H₂⁺ at a bond length of 4 in a spheroidal cavity, lowest πu state: a moment bootstrap for the energy, and which identities to add

An electron moves around two fixed nuclei on the z axis: A, of charge 1, at z = −2, and B, of charge 1, at z = 2. Its distances are a from A and b from B. A hard wall confines it to a + b ≤ 8. E is the lowest level with angular momentum 1 about the z axis. In atomic units, without the constant Coulomb energy between A and B,
  H = −∇²/2 + V, with V = −1/a − 1/b.
A large variational calculation gives E ≈ −0.005453 (computed). The task is to prove a lower bound without a basis set.

The configurations are |a − b| ≤ 4 ≤ a + b ≤ 8. Let c = (a² + b² − 16)/(2ab), the cosine of the angle between the directions to A and B. The lowest state is unique and has no nodes beyond those that its symmetry forces, so it is χ times a function of a and b that is symmetric in a and b, where χ = x + iy. As ∇²χ = 0, ∇²(χf) = χΔf, where Δf = ∇²f + 2∇χ·∇f/χ. Then
  |∇a|² = 1, |∇b|² = 1, ∇a·∇b = c, Δa = 4/a, Δb = 4/b.

Let ψ be the lowest state, ⟨X⟩ the mean of X with weight |ψ|², and g = ∇ ln(ψ/χ). For any function f, ⟨f(H − E)⟩ = 0, which after integrating by parts reads
  ⟨f|g|²/2 + f(V − E) − Δf/4⟩ = 0.
For any vector field Y, integrating by parts gives
  ⟨Y·g + div Y/2⟩ = 0,
where div includes the weight |χ|², so that div(h∇v) = ∇h·∇v + hΔv. Here Y and ∇f must stay bounded near the charges, have no jumps, and grow at most like a power, so that no boundary term is left. The bootstrap keeps a few of these identities, forgets that they come from a wave function, and allows any probability distribution of the configuration and of g that satisfies them. The bound is the lowest energy of any allowed distribution. An identity that this distribution already satisfies can't improve it alone. One that it violates may not either, if other distributions tie with it. To prove a bound, add the identities with multipliers, so that f and Y become sums. Completing the square in g gives
  ⟨f(V − E) − Δf/4 + div Y/2 − |Y|²/(2f)⟩ ≤ 0, provided that f ≥ 0.
So if the function in these brackets is nowhere negative with E₀ in place of E, then (E − E₀)⟨f⟩ ≥ 0, and E ≥ E₀. “Proved” means that this was verified rigorously for all configurations by Bernstein subdivision. Proved bounds are rounded down, and the gaps and their percentages come from the bounds and E as printed. Limits are for ε → 0⁺, and a vanishing probability can still add to a mean that is large there. The distributions are rounded, so they meet even the kept identities only to within about 3% of their terms.

Each round scans a list of 16 simple identities for single additions, taking each f with its matching Y. It also looks for groups, by adding all the identities up to some degree and, if they gain, dropping the least useful in turn. It sets aside additions that gain too little, are numerically doubtful, or would bring more than 6 new identities or 17 in all. Of the rest it keeps the one with the largest estimate of ln(old gap/new gap)/(n + 1), even if another has a better bound. Here n is the number of identities added, and the gap is to the computed E. Any other additions shown are picked afterwards, and only if their bounds are worse and don't nearly tie. The tests on the distributions also come afterwards, and play no part in the choice.

Start with (1) and (2):
  (1) f = 1: ⟨|g|²⟩/2 − ⟨1/a⟩ − ⟨1/b⟩ − E = 0.
  (2) Y = ∇a + ∇b: ⟨∇a·g⟩ + ⟨∇b·g⟩ + 2⟨1/a⟩ + 2⟨1/b⟩ = 0.
With f = 1 and Y = 0.5∇a + 0.5∇b, E ≥ −0.5 is proved, which leaves a gap of 0.49 to the computed E.
The allowed distribution with the lowest energy is about this one (computed), which no wave function has:
  probability 1 at a = 6, b = 2 (at the wall, on the axis, on the side of B), with g = −0.5∇a − 0.5∇b
  probability 0.33ε at a = 4 + ε, b = ε (at B), with g = −0.5∇a − 0.5∇b

Round 1. Some of the candidate identities, tested on this distribution with E = −0.5:
  (3) Y = ab∇a + ab∇b: ⟨ab∇a·g⟩ + ⟨ab∇b·g⟩ + ⟨a(5 + c)⟩/2 + ⟨b(5 + c)⟩/2 = 0.
    Here the left side is −12.0 − 12.0 + 18.0 + 6.0 ≈ 0.0.
  (4) Y = a∇a + b∇b: ⟨a∇a·g⟩ + ⟨b∇b·g⟩ + 5 = 0.
    Here the left side is −6.00 − 2.00 + 5.00 ≈ −3.00.
  (5) Y = a∇b + b∇a: ⟨b∇a·g⟩ + ⟨a∇b·g⟩ + 2⟨a/b⟩ + 2⟨b/a⟩ + ⟨c⟩ = 0.
    Here the left side is −2.00 − 6.00 + 8.64 + 0.67 + 1.00 ≈ 2.31.
  (6) Y = a³∇b + b³∇a: ⟨b³∇a·g⟩ + ⟨a³∇b·g⟩ + 2⟨a³/b⟩ + 2⟨b³/a⟩ + 3⟨a²c⟩/2 + 3⟨b²c⟩/2 = 0.
    Here the left side is −8 − 216 + 258 + 3 + 54 + 6 ≈ 97.
Adding identities to those kept so far would give (computed):
  (3): no gain (meaning under about 1% of what is left to gain)
  (4): E ≥ −0.42
  (5): E ≥ −0.34
  (6): E ≥ −0.32
Keep (6). With f = 1 and Y = (0.34 + 0.003b³)∇a + (0.34 + 0.003a³)∇b, E ≥ −0.33 is proved, which leaves a gap of 0.32.
The allowed distribution with the lowest energy is about this one (computed), which no wave function has:
  probability 0.83 at a = 4.65, b = 3.35 (at the wall, on the side of B), with g = −0.453∇a − 0.642∇b
  probability 0.17 at a = 3.2, b = 0.8 (between A and B, on the side of B), with g = −0.342∇a − 0.438∇b

Round 2. Some of the candidate identities, tested on this distribution with E = −0.33:
  (7) f = a + b: ⟨(a + b)|g|²⟩/2 − ⟨1/a⟩ − ⟨1/b⟩ − 2 − ⟨a/b⟩ − ⟨b/a⟩ − E⟨a + b⟩ = 0.
    Here the left side is 3.10 − 0.23 − 0.46 − 2.00 − 1.83 − 0.64 + 2.42 ≈ 0.36.
  (5) as above.
    Here the left side is −2.21 − 3.48 + 3.66 + 1.28 + 0.28 ≈ −0.47.
  (4) as above.
    Here the left side is −3.04 − 2.48 + 5.00 ≈ −0.52.
  (8) f = a²b + ab²: ⟨(a²b + ab²)|g|²⟩/2 − ⟨a²/b⟩ − 5⟨a⟩/2 − ⟨b²/a⟩ − 5⟨b⟩/2 − ⟨a²⟩ − 2⟨ab⟩ − ⟨ac⟩ − ⟨b²⟩ − ⟨bc⟩ − E⟨a²b + ab²⟩ = 0.
    Here the left side is 48.2 − 7.5 − 11.0 − 2.0 − 7.3 − 19.7 − 26.7 − 1.5 − 9.4 − 1.4 + 34.7 ≈ −3.6.
  (9) Y = a²b∇b + ab²∇a: ⟨ab²∇a·g⟩ + ⟨a²b∇b·g⟩ + 5⟨a²⟩/2 + 5⟨b²⟩/2 + 2⟨abc⟩ = 0.
    Here the left side is −34.6 − 53.5 + 49.2 + 23.6 + 13.1 ≈ −2.2.
  (10) Y = a²b∇a + ab²∇b: ⟨a²b∇a·g⟩ + ⟨ab²∇b·g⟩ + 6⟨ab⟩ + ⟨a²c⟩/2 + ⟨b²c⟩/2 = 0.
    Here the left side is −48.0 − 38.4 + 80.2 + 4.0 + 2.5 ≈ 0.3.
Adding identities to those kept so far would give (computed):
  (4), (5) and (7): E ≥ −0.24
  (8), (9) and (10): E ≥ −0.18
  (4): no gain
  (5): E ≥ −0.31
Keep (8), (9) and (10). Leaving one of them out would give, for example (computed):
  (8) and (10) alone: E ≥ −0.28
  (8) and (9) alone: E ≥ −0.25
With f = 1 − 0.0077a²b − 0.0077ab² and Y = (0.4 − 0.002a²b − 0.005ab² + 0.001b³)∇a + (0.4 + 0.001a³ − 0.005a²b − 0.002ab²)∇b, E ≥ −0.182 is proved, which leaves a gap of 0.18.

Round 3. Some of the candidate identities:
  (11) f = ab: ⟨ab|g|²⟩/2 − ⟨a/b⟩ − ⟨b/a⟩ − ⟨a⟩ − ⟨b⟩ − ⟨c⟩/2 − E⟨ab⟩ = 0.
  (12) Y = a²∇b + b²∇a: ⟨b²∇a·g⟩ + ⟨a²∇b·g⟩ + 2⟨a²/b⟩ + 2⟨b²/a⟩ + ⟨ac⟩ + ⟨bc⟩ = 0.
Adding identities to those kept so far would give (computed):
  (5): E ≥ −0.174
  (3), (11) and (12): E ≥ −0.126
  (4): E ≥ −0.173
Keep (3), (11) and (12). Leaving one of them out would give, for example (computed):
  (3) and (11) alone: E ≥ −0.155
  (3) and (12) alone: E ≥ −0.171
  (11) and (12) alone: E ≥ −0.171
With f = 1 + 2.7ab − 0.342a²b − 0.342ab² and Y = (0.95 + ab + 0.3b² − 0.134a²b − 0.16ab² − 0.0372b³)∇a + (0.95 + 0.3a² + ab − 0.0372a³ − 0.16a²b − 0.134ab²)∇b, E ≥ −0.13 is proved, which leaves a gap of 0.12.
One more round was tried, but did not end in a better proved bound.

With 9 identities, the gap is 25% of the first one.